Five particles of charge −1 and two of charge 2 in a parabolic dot, at coupling 0.11

In the 3D continuum and in oscillator units, H = Σ (pᵢ² + rᵢ²)/2 + 0.11Σ qᵢqⱼ/rᵢⱼ, with each pair counted once, q = −1 for five particles and q = 2 for two, and no exchange symmetry imposed. Bound the lowest energy E.

Final and intermediate bounds are rounded outwards (lower ones down, upper ones up). Gaps come from the printed numbers.

1. Hall and Post's identity. Σ pᵢ² = ((Σ pᵢ)² + Σ (pᵢ − pⱼ)²)/7, and the same holds for positions. A pair has r = rᵢⱼ, −i∇ = (pᵢ − pⱼ)/2 and g = (7/2)qᵢqⱼ times the coupling. H is the centre of mass, at 3/2, plus 2/7 of a sum over pairs of h = −∇² + r²/4 + g/r, with g = 0.385 for ten −− pairs, 1.54 for one ++ pair and −0.77 for ten +− pairs. Replacing each h by its lowest level bounds E from below. That is an s level, so only s levels count here. At g = 0 the first two are 3/2 and 7/2. In the first, ⟨1/r⟩ = √(2/π), which is between 0.79788 and 0.79789, ⟨r⟩ is twice that, and 1/r has the variance 1 − 2/π < 0.3634.

2. Shared kinetic energy and Bazley. An attraction can take a share t of the kinetic energy, which makes a hydrogen atom at −g²/(4t) and leaves an oscillator scaled by √(1 − t). By Cauchy–Schwarz, a repulsion lifts the lowest level by at least g/⟨r⟩, up to the next s level (Bazley).
g = 0.385: h ≥ 1.5 + min(0.385/(2·0.79789), 2) ≥ 1.74126
g = 1.54: h ≥ 1.5 + min(1.54/(2·0.79789), 2) ≥ 2.46504
g = −0.77: h ≥ 1.5·√0.6 − 0.77²/(4·0.4) ≥ 0.79133
So E ≥ 3/2 + (20/7)·1.74126 + (2/7)·2.46504 + (20/7)·0.79133 ≥ 9.4402.

3. Temple's inequality. In the ground state at g = 0, h has the mean 3/2 + g√(2/π) and the variance g²(1 − 2/π). If the mean is below the second s level, the lowest is at least mean − variance/(second − mean). A repulsion only raises levels, and for an attraction, Weyl's inequality bounds the second s level by the oscillator's second plus the atom's first.
g = 0.385: the second s level is at least 3.5, and the mean is between 1.80718 and 1.80719, so h ≥ 1.80718 − 0.3634·0.385²/(3.5 − 1.80719) ≥ 1.77536.
g = 1.54: the second s level is at least 3.5, and the mean is between 2.72874 and 2.72875, so h ≥ 2.72874 − 0.3634·1.54²/(3.5 − 2.72875) ≥ 1.61128, and step 2's value stays.
g = −0.77: the second s level is at least 3.5·√0.73 − 0.77²/(4·0.27) ≥ 2.441, and the mean is between 0.88562 and 0.88563, so h ≥ 0.88562 − 0.3634·0.77²/(2.441 − 0.88563) ≥ 0.74709, and step 2's value stays.
So E ≥ 3/2 + (20/7)·1.77536 + (2/7)·2.46504 + (20/7)·0.79133 ≥ 9.5376.

4. A squeezed Gaussian. Any state's mean energy bounds E from above. Take the ground state without charges, and multiply the variance of each relative (Jacobi) mode by some u, which makes its energy 0.75(u + 1/u). A pair whose variance is multiplied by s has ⟨1/r⟩ = √(2/π)/√s. A like pair has its group's factor. The variance of a +− pair comes from each particle's offset from its group's centre, with the share (n − 1)/(2n) for a group of n, and the rest from the centres' separation. Take u = 1.01 for the four modes within the negative charges, 0.96 for the mode within the positive charges and 0.83 for the motion of one sign against the other. A +− pair's variance is then multiplied by 0.4·1.01 + (1/4)·0.96 + 0.35·0.83 = 0.9345.
The relative oscillators give 0.75·(4·(1.01 + 1/1.01) + 0.96 + 1/0.96 + 0.83 + 1/0.83) ≤ 9.02767, and the charges 0.11·√(2/π)·(10/√1.01 + 4/√0.96 − 20/√0.9345) ≤ −0.58419. So E ≤ 3/2 + 9.02767 − 0.58419 ≤ 9.9435.

Result: 9.5376 ≤ E ≤ 9.9435. Relative to the attraction in the free ground state, 10·0.22·√(2/π) ≈ 1.76, the gaps are 28.6% (shared kinetic energy and Bazley) and 23.1% (Temple). So the charges lower the energy from 21/2.

Second case. H = Σ (pᵢ² + rᵢ²)/2 + 0.14Σ qᵢqⱼ/rᵢⱼ, with each pair counted once, q = −1 for five particles and q = 2 for two, and no exchange symmetry imposed.

1. Hall and Post's identity. H is the centre of mass, at 3/2, plus 2/7 of a sum over pairs of h = −∇² + r²/4 + g/r, with g = 0.49 for ten −− pairs, 1.96 for one ++ pair and −0.98 for ten +− pairs.

2. Shared kinetic energy and Bazley.
g = 0.49: h ≥ 1.5 + min(0.49/(2·0.79789), 2) ≥ 1.8070
g = 1.96: h ≥ 1.5 + min(1.96/(2·0.79789), 2) ≥ 2.7282
g = −0.98: h ≥ 1.5·√0.5 − 0.98²/(4·0.5) ≥ 0.5804
So E ≥ 3/2 + (20/7)·1.8070 + (2/7)·2.7282 + (20/7)·0.5804 ≥ 9.100.

3. Temple's inequality.
g = 0.49: the second s level is at least 3.5, and the mean is between 1.8909 and 1.8910, so h ≥ 1.8909 − 0.3634·0.49²/(3.5 − 1.8910) ≥ 1.8366.
g = 1.96: the second s level is at least 3.5, and the mean is between 3.0638 and 3.0639, so h ≥ 3.0638 − 0.3634·1.96²/(3.5 − 3.0639) ≥ −0.1374, and step 2's value stays.
g = −0.98: the second s level is at least 3.5·√0.67 − 0.98²/(4·0.33) ≥ 2.137, and the mean is between 0.7180 and 0.7181, so h ≥ 0.7180 − 0.3634·0.98²/(2.137 − 0.7181) ≥ 0.4720, and step 2's value stays.
So E ≥ 3/2 + (20/7)·1.8366 + (2/7)·2.7282 + (20/7)·0.5804 ≥ 9.185.

4. A squeezed Gaussian. Take u = 1 for the four modes within the negative charges, 0.95 for the mode within the positive charges and 0.8 for the motion of one sign against the other. A +− pair's variance is then multiplied by 0.4 + (1/4)·0.95 + 0.35·0.8 = 0.9175.
The relative oscillators give 0.75·(4·(1 + 1) + 0.95 + 1/0.95 + 0.8 + 1/0.8) ≤ 9.0395, and the charges 0.14·√(2/π)·(10 + 4/√0.95 − 20/√0.9175) ≤ −0.7568. So E ≤ 3/2 + 9.0395 − 0.7568 ≤ 9.783.

Result: 9.185 ≤ E ≤ 9.783. Relative to the attraction in the free ground state, 10·0.28·√(2/π) ≈ 2.23, the gaps are 30.6% (shared kinetic energy and Bazley) and 26.8% (Temple). So the charges lower the energy from 21/2.

Third case. H = Σ (pᵢ² + rᵢ²)/2 + 0.2Σ qᵢqⱼ/rᵢⱼ, with each pair counted once, q = −1 for five particles and q = 2 for two, and no exchange symmetry imposed.

1. Hall and Post's identity. H is the centre of mass, at 3/2, plus 2/7 of a sum over pairs of h = −∇² + r²/4 + g/r, with g = 0.7 for ten −− pairs, 2.8 for one ++ pair and −1.4 for ten +− pairs.

2. Shared kinetic energy and Bazley.
g = 0.7: h ≥ 1.5 + min(0.7/(2·0.79789), 2) ≥ 1.9386
g = 2.8: h ≥ 1.5 + min(2.8/(2·0.79789), 2) ≥ 3.2546
g = −1.4: h ≥ 1.5·√0.4 − 1.4²/(4·0.6) ≥ 0.1320
So E ≥ 3/2 + (20/7)·1.9386 + (2/7)·3.2546 + (20/7)·0.1320 ≥ 8.345.

3. Temple's inequality.
g = 0.7: the second s level is at least 3.5, and the mean is between 2.0585 and 2.0586, so h ≥ 2.0585 − 0.3634·0.7²/(3.5 − 2.0586) ≥ 1.9349, and step 2's value stays.
g = 2.8: the second s level is at least 3.5, and the mean is between 3.7340 and 3.7341, which is too weak for Temple's inequality, so step 2's value stays.
g = −1.4: the second s level is at least 3.5·√0.55 − 1.4²/(4·0.45) ≥ 1.506, and the mean is between 0.3829 and 0.3830, so h ≥ 0.3829 − 0.3634·1.4²/(1.506 − 0.3830) ≥ −0.2514, and step 2's value stays.
So Temple's inequality gains nothing here.

4. A squeezed Gaussian. Take u = 1 for the four modes within the negative charges, 0.9 for the mode within the positive charges and 0.7 for the motion of one sign against the other. A +− pair's variance is then multiplied by 0.4 + (1/4)·0.9 + 0.35·0.7 = 0.87.
The relative oscillators give 0.75·(4·(1 + 1) + 0.9 + 1/0.9 + 0.7 + 1/0.7) ≤ 9.1048, and the charges 0.2·√(2/π)·(10 + 4/√0.9 − 20/√0.87) ≤ −1.1530. So E ≤ 3/2 + 9.1048 − 1.1530 ≤ 9.452.

Result: 8.345 ≤ E ≤ 9.452. The gap is 34.7% of the attraction in the free ground state, 10·0.4·√(2/π) ≈ 3.19. So the charges lower the energy from 21/2.